Three charges, L = 1 with even parity: a lower bound from the local energy, built term by term

Particles 1, 2 and 3 move with masses 1, 1 and 0.5 and charges −1, −1 and 2, and their centre of mass is at rest. The distances of 1 and 2 from 3 are a and b, and from each other u. Throughout, ∇² stands for Σ∇ᵢ²/mᵢ and ∇f·∇g for Σ∇ᵢf·∇ᵢg/mᵢ, summed over the moving particles. E is the lowest level with orbital angular momentum 1 and even parity. In units with ħ = 1, in which the Coulomb energy of unit charges at unit distance is 1,
  H = −∇²/2 + V, with V = −2/a − 2/b + 1/u.
A large variational calculation gives E ≈ −0.246737 (computed), and the continuum for this symmetry starts at −1/6 (the symmetry rules out s orbitals). The task is to prove a lower bound without a basis set.

The configurations are |a − b| ≤ u ≤ a + b. The cosines of the triangle's angles at 1, 2 and 3 are c₁ = (a² + u² − b²)/(2au), c₂ = (b² + u² − a²)/(2bu) and c = (a² + b² − u²)/(2ab). The Cartesian coordinates x₁, y₁, x₂, y₂ are measured from 3. The lowest state with angular momentum 0 about the z axis is unique and has no nodes beyond those that its symmetry forces, so it is χ times a function of a, b and u that is symmetric in a and b, where χ = x₁y₂ − y₁x₂. As ∇²χ = 0, ∇²(χf) = χΔf, where Δf = ∇²f + 2∇χ·∇f/χ. Then
  |∇a|² = 3, |∇b|² = 3, |∇u|² = 2, ∇a·∇b = 2c, ∇a·∇u = c₁, ∇b·∇u = c₂, Δa = 12/a, Δb = 12/b, Δu = 8/u.

The local energy of φ = χ exp(−S) is
  W = Hφ/φ = V + ΔS/2 − |∇S|²/2.
For any state ψ of this form, integration by parts gives ⟨ψ|H − W|ψ⟩ = ∫|∇ψ − ψ∇φ/φ|²/2 ≥ 0, so E ≥ inf W (Barta's inequality). Here S must be finite inside the region. It may have cusps, but no kink across a surface, which would add a delta function to W. W is concave in the coefficients of S, so optimizing them is a convex problem with one constraint for each configuration, and only a few constraints are active. Adding a multiple of f to S changes W at the rate Δf/2 − ∇S·∇f. It can raise the best bound by at most its coefficient times the sum of these rates, weighted by the active constraints' Lagrange multipliers. Limits are for ε → 0⁺. Where W diverges, the constraint is that its leading coefficient is not negative, and the rates are those of that coefficient. The rates use the printed coefficients. Multipliers and optimized values are only computed. The multipliers add up to 1, apart from those where W diverges, and negligible ones are left out. “Proved” means that W ≥ the bound, with its denominators cleared, was verified rigorously for all configurations by Bernstein subdivision. Proved bounds are rounded down, and the gaps and their percentages come from the bounds and E as printed.

Start with S = α(a + b) + βu, for which
  W = 2(3α − 1)/a + 2(3α − 1)/b + (4β + 1)/u − 3α² − β² − 2α²c − αβc₁ − αβc₂.
With β = 0 and α = 0.334, E ≥ −0.56 is proved, which leaves a gap of 0.31 to the computed E.
At the optimum, the active constraints are:
  (1) a = 1/ε + 10, b = 10, u = 1/ε (particle 1 far away, in line on the same side of 3): W → −5α² − β² + 3α/5 − 1/5, multiplier 1
  (2) a = 10 + ε, b = ε, u = 10 (particle 2 at 3, in line on the same side of 3): εW → 6α − 2, multiplier 0.46
Constraint (1) lies on a = 1/ε + b, u = 1/ε, where
  W → 2(3α − 1)/b − 3(5α/3 + β/3)²/2 − 5(α − β)²/6.

Each new term comes from a scan of simple ones, with constants sized from the variational wave function. Every candidate in turn is added, with all the coefficients roughly optimized, and one is picked by how much of the gap it closes, with a penalty for a long Δf. The other candidates shown are sampled afterwards, favouring those that gain, but leaving out any that beat it or nearly tie. Pairs of the candidates shown are tried too, though some may be skipped. A pair is kept only if it looks clearly better than those tried that include the term picked and have no tiny coefficient. The search also tries dropping a term that it added earlier, or changing any constant in it. These tries are reported only when they are adopted.

Round 1. About 120 candidates are tried for a term γf, including these:
  f = a²/(30 + a) + b²/(30 + b), Δf = 30/(30 + a) − 24a/(30 + a)² + 6a²/(30 + a)³ + 30/(30 + b) − 24b/(30 + b)² + 6b²/(30 + b)³.
  f = a²/(10 + a + b + u) + b²/(10 + a + b + u).
  f = ln(50 + a + b), Δf = 12/(a(50 + a + b)) + 12/(b(50 + a + b)) − 2(3 + 2c)/(50 + a + b)².
  f = ln(500 + a² + u²) + ln(500 + b² + u²), Δf = 50/(500 + a² + u²) − 12a²/(500 + a² + u²)² − 8u²/(500 + a² + u²)² − 8auc₁/(500 + a² + u²)² + 50/(500 + b² + u²) − 12b²/(500 + b² + u²)² − 8u²/(500 + b² + u²)² − 8buc₂/(500 + b² + u²)².
  f = ab/(a + b + u), Δf = (a³ − 3a²b + 11a²u − 3ab² − 8abu + 2au² + b³ + 11b²u + 2bu² − 2u³)/(abu(a + b + u)).
  f = ln(30 + a²) + ln(30 + b²), Δf = 30/(30 + a²) − 12a²/(30 + a²)² + 30/(30 + b²) − 12b²/(30 + b²)².
  f = a²/(3 + a) + b²/(3 + b), Δf = 30/(3 + a) − 24a/(3 + a)² + 6a²/(3 + a)³ + 30/(3 + b) − 24b/(3 + b)² + 6b²/(3 + b)³.
With all the coefficients optimized again:
  f | rates at (1), (2) | weighted sum | best γ | bound
  a²/(30 + a) + b²/(30 + b) | −2.1, 0 | −2.1 | −0.46 | −0.30
  a²/(10 + a + b + u) + b²/(10 + a + b + u) | −0.99, −0.67 | −1.3 | −0.33 | −0.31
  ln(50 + a + b) | 0, 0.1 | 0.046 | no gain (meaning under about 1% of what is left to gain)
  ln(500 + a² + u²) + ln(500 + b² + u²) | 0, 0 | 0 | no gain
  ab/(a + b + u) | −0.54, 3 | 0.84 | 0.19 | −0.43
  ln(30 + a²) + ln(30 + b²) | −0.18, 0 | −0.18 | no gain
  a²/(3 + a) + b²/(3 + b) | −2.7, 0 | −2.7 | −1.1 | −0.35
Keep a²/(30 + a) + b²/(30 + b), so that S = α(a + b) + βu + γ(a²/(30 + a) + b²/(30 + b)).
With γ = −0.46, β = 0.14 and α = 0.42, E ≥ −0.302 is proved, which leaves a gap of 0.055.
At the optimum, the active constraints are:
  (1) a = 11.5, b = 3.7, u = 9.9 (56° apart as seen from 3): multiplier 0.94
  (2) a = 634, b = 4, u = 638 (in line on opposite sides of 3): multiplier 0.06

Round 2. About 120 candidates are tried for a term δf, including these:
  f = ln(10 + a + b + u), Δf = 12/(a(10 + a + b + u)) + 12/(b(10 + a + b + u)) + 8/(u(10 + a + b + u)) − 2(4 + 2c + c₁ + c₂)/(10 + a + b + u)².
  f = (a − b)²/(3 + u), Δf = 24(a − b)/(a(3 + u)) − 24(a − b)/(b(3 + u)) + 4(3 − 2c)/(3 + u) − 8(a − b)²/(u(3 + u)²) + 4(a − b)(c₂ − c₁)/(3 + u)² + 4(a − b)²/(3 + u)³.
  f = ln(30 + a + b + u), Δf = 12/(a(30 + a + b + u)) + 12/(b(30 + a + b + u)) + 8/(u(30 + a + b + u)) − 2(4 + 2c + c₁ + c₂)/(30 + a + b + u)².
  f = ab/(a + b + u).
With all the coefficients optimized again:
  f | rates at (1), (2) | weighted sum | best δ | bound
  ln(10 + a + b + u) | −0.0073, 0.00031 | −0.0068 | −1.3 | −0.294
  (a − b)²/(3 + u) | −1.0, 1.1 | −0.87 | −0.035 | −0.279
  ln(30 + a + b + u) | −0.0036, 0.00030 | −0.0034 | −4.5 | −0.293
  ab/(a + b + u) | 0.11, 0.16 | 0.11 | 0.34 | −0.271
Keep ab/(a + b + u), so that S = α(a + b) + βu + γ(a²/(30 + a) + b²/(30 + b)) + δab/(a + b + u).
With δ = 0.34, γ = −0.15, β = 0.13 and α = 0.23, E ≥ −0.272 is proved, which leaves a gap of 0.025.
At the optimum, the active constraints are:
  (1) a = 14.8, b = 5, u = 12.5 (54° apart as seen from 3): multiplier 0.53
  (2) a = 5.8, b = 5.6, u = 8 (89° apart as seen from 3): multiplier 0.46
  (3) a = 1.3, b = 1.3, u = 2.6 (in line on opposite sides of 3): multiplier 0.01
Constraint (3) lies on a = 0.5u, b = 0.5u, where
  W = (24α + 4β + 3δ − 7)/u + 30γ/(30 + 0.5u) − 12γu/(30 + 0.5u)² + 3γu²/(2(30 + 0.5u)³) − 3(α/3 + β/3 + δ/24 + γu/(3(30 + 0.5u)) − γu²/(12(30 + 0.5u)²))²/2 − 5(α + β + δ/8 + γu/(30 + 0.5u) − γu²/(4(30 + 0.5u)²))²/6.

Round 3. About 110 candidates are tried for a term ηf, including these:
  f = (b − u)²/(30 + a) + (a − u)²/(30 + b).
  f = ln(200 + a² + b²), Δf = 8(1500 + 5a² + 5b² + u²)/(200 + a² + b²)².
  f = abu/(10 + a + b + u)³.
  f = (b − u)²/(30 + a)² + (a − u)²/(30 + b)².
  f = ln(500 + a² + b²), Δf = 8(3750 + 5a² + 5b² + u²)/(500 + a² + b²)².
  f = (a − u)²/(5 + a + u) + (b − u)²/(5 + b + u).
With all the coefficients optimized again:
  f | rates at (1), (2), (3) | weighted sum | best η | bound
  (b − u)²/(30 + a) + (a − u)²/(30 + b) | 0.14, 0.13, −0.41 | 0.13 | 0.028 | −0.2685
  ln(200 + a² + b²) | −0.035, 0.035, 0.14 | −0.0011 | no gain
  abu/(10 + a + b + u)³ | −0.00036, −0.00042, 0.0046 | −0.00034 | −43 | −0.2601
  (b − u)²/(30 + a)² + (a − u)²/(30 + b)² | 0.0034, 0.0034, −0.014 | 0.0032 | 1.6 | −0.2691
  ln(500 + a² + b²) | −0.0185, 0.0176, 0.0555 | −0.0012 | −0.34 | −0.2708
  (a − u)²/(5 + a + u) + (b − u)²/(5 + b + u) | 0.28, 0.29, −1.5 | 0.27 | 0.034 | −0.2635
Keep abu/(10 + a + b + u)³, so that S = α(a + b) + βu + γ(a²/(30 + a) + b²/(30 + b)) + δab/(a + b + u) + ηabu/(10 + a + b + u)³.
With η = −43, δ = 0.5, γ = −0.22, β = 0.127 and α = 0.25, E ≥ −0.2607 is proved, which leaves a gap of 0.014.
At the optimum, the active constraints are:
  (1) a = 11.5, b = 5.2, u = 10.3 (64° apart as seen from 3): multiplier 0.88
  (2) a = 1/ε + 9.5, b = 9.5, u = 1/ε + 19 (particle 1 far away, in line on opposite sides of 3): multiplier 0.05
  (3) a = 2.5, b = 2.5, u = 5 (in line on opposite sides of 3): multiplier 0.04
  (4) a = 8.35, b = 1.25, u = 9.6 (in line on opposite sides of 3): multiplier 0.03
Constraint (2) lies on a = 1/ε + 0.5ℓ, b = 0.5ℓ, u = 1/ε + ℓ for some ℓ, where
  W → 2(6α + 3δ − 2)/ℓ + 15γ/(30 + 0.5ℓ) − 6γℓ/(30 + 0.5ℓ)² + 3γℓ²/(4(30 + 0.5ℓ)³) − 3(α/3 + β/3 + γ − δ/3 − 2γℓ/(3(30 + 0.5ℓ)) + γℓ²/(6(30 + 0.5ℓ)²))²/2 − 5(α + β + 0.5δ + γℓ/(30 + 0.5ℓ) − 0.25γℓ²/(30 + 0.5ℓ)²)²/6.

Round 4. About 100 candidates are tried for a term ζf, including these:
  f = abu/(10 + a + b + u)².
  f = abu/(30 + a + b + u)².
  f = ln(500 + u²), Δf = 20/(500 + u²) − 8u²/(500 + u²)².
  f = ab/(a + b), Δf = 2(6a⁴ + 5a³b + 5ab³ − 2abu² + 6b⁴)/(ab(a + b)³).
With all the coefficients optimized again:
  f | rates at (1), (2), (3), (4) | weighted sum | best ζ | bound
  abu/(10 + a + b + u)² | −0.014, −0.16, 0.070, 0.33 | −0.0076 | −0.22 | −0.2593
  abu/(30 + a + b + u)² | −0.0047, −0.16, 0.023, 0.12 | −0.0076 | −0.16 | −0.2594
  ln(500 + u²) | 0.0040, 0, 0.0051, −0.0075 | 0.0035 | 2.4 | −0.2546
  ab/(a + b) | −0.0876, −0.656, 0.522, 2.83 | −0.0041 | no gain
Keep ln(500 + u²), so that S = α(a + b) + βu + γ(a²/(30 + a) + b²/(30 + b)) + δab/(a + b + u) + ηabu/(10 + a + b + u)³ + ζ ln(500 + u²).
With ζ = 2.4, η = −46, δ = 0.52, γ = −0.23, β = 0.054 and α = 0.251, E ≥ −0.2549 is proved, which leaves a gap of 0.0082.
At the optimum, the active constraints are:
  (1) a = 12.1, b = 5.1, u = 11.8 (74° apart as seen from 3): multiplier 0.92
  (2) a = 2.25, b = 2.25, u = 4.5 (in line on opposite sides of 3): multiplier 0.04
  (3) a = 10.8, b = 8.4, u = 2.4 (in line on the same side of 3): multiplier 0.03
  (4) a = 9.5, b = 1.5, u = 11 (in line on opposite sides of 3): multiplier 0.01

Round 5. About 60 candidates are tried for a term κf, including these:
  f = ln(5 + a + u) + ln(5 + b + u), Δf = 12/(a(5 + a + u)) + 8/(u(5 + a + u)) − (5 + 2c₁)/(5 + a + u)² + 12/(b(5 + b + u)) + 8/(u(5 + b + u)) − (5 + 2c₂)/(5 + b + u)².
  f = ln(2 + a + b − u), Δf = 12/(a(2 + a + b − u)) + 12/(b(2 + a + b − u)) − 8/(u(2 + a + b − u)) − 2(4 + 2c − c₁ − c₂)/(2 + a + b − u)².
  f = ln(100 + (a − b)²), Δf = 24(a − b)/(a(100 + (a − b)²)) − 24(a − b)/(b(100 + (a − b)²)) + 4(3 − 2c)/(100 + (a − b)²) + 8(2c − 3)(a − b)²/(100 + (a − b)²)².
  f = ln(5 + a + b), Δf = 12/(a(5 + a + b)) + 12/(b(5 + a + b)) − 2(3 + 2c)/(5 + a + b)².
  f = ab/(30 + a + b + u).
  f = u²/(20 + a + b)², Δf = 20/(20 + a + b)² − 24u²/(a(20 + a + b)³) − 24u²/(b(20 + a + b)³) − 8u(c₁ + c₂)/(20 + a + b)³ + 12u²(3 + 2c)/(20 + a + b)⁴.
One more from the sample is left out, because its weighted sum of rates is unreliable.
With all the coefficients optimized again:
  f | rates at (1), (2), (3), (4) | weighted sum | best κ | bound
  ln(5 + a + u) + ln(5 + b + u) | −0.020, 0.39, 0.13, 0.16 | 0.0027 | no gain
  ln(2 + a + b − u) | −0.075, 2.2, −0.20, 2.1 | 0.034 | 0.011 | −0.2544
  ln(100 + (a − b)²) | −0.034, 0.1, 0.024, −0.25 | −0.029 | −0.10 | −0.2528
  ln(5 + a + b) | −0.014, 0.48, −0.072, 0.24 | 0.0066 | 0.43 | −0.2537
  ab/(30 + a + b + u) | 0.0022, 0.20, −0.29, 0.55 | 0.0068 | 0.27 | −0.2540
  u²/(20 + a + b)² | 0.0015, −0.0081, 0.0079, −0.040 | 0.00089 | 0.88 | −0.2540
Keep ln(100 + (a − b)²), so that S = α(a + b) + βu + γ(a²/(30 + a) + b²/(30 + b)) + δab/(a + b + u) + ηabu/(10 + a + b + u)³ + ζ ln(500 + u²) + κ ln(100 + (a − b)²).
With κ = −0.1, ζ = 3.4, η = −40, δ = 0.43, γ = −0.21, β = 0.012 and α = 0.259, E ≥ −0.2532 is proved, which leaves a gap of 0.0065.

In all, S = 0.259(a + b) + 0.012u − 0.21(a²/(30 + a) + b²/(30 + b)) + 0.43ab/(a + b + u) − 40abu/(10 + a + b + u)³ + 3.4 ln(500 + u²) − 0.1 ln(100 + (a − b)²)
gives E ≥ −0.2532. The gap is 2.1% of the first one, and 8.1% of the binding energy. Optimized, all the terms give −0.2528, and leaving out one that was added earlier would give:
  without a²/(30 + a) + b²/(30 + b): −0.431
  without ab/(a + b + u): −0.275
  without abu/(10 + a + b + u)³: −0.2638
  without ln(500 + u²): −0.2594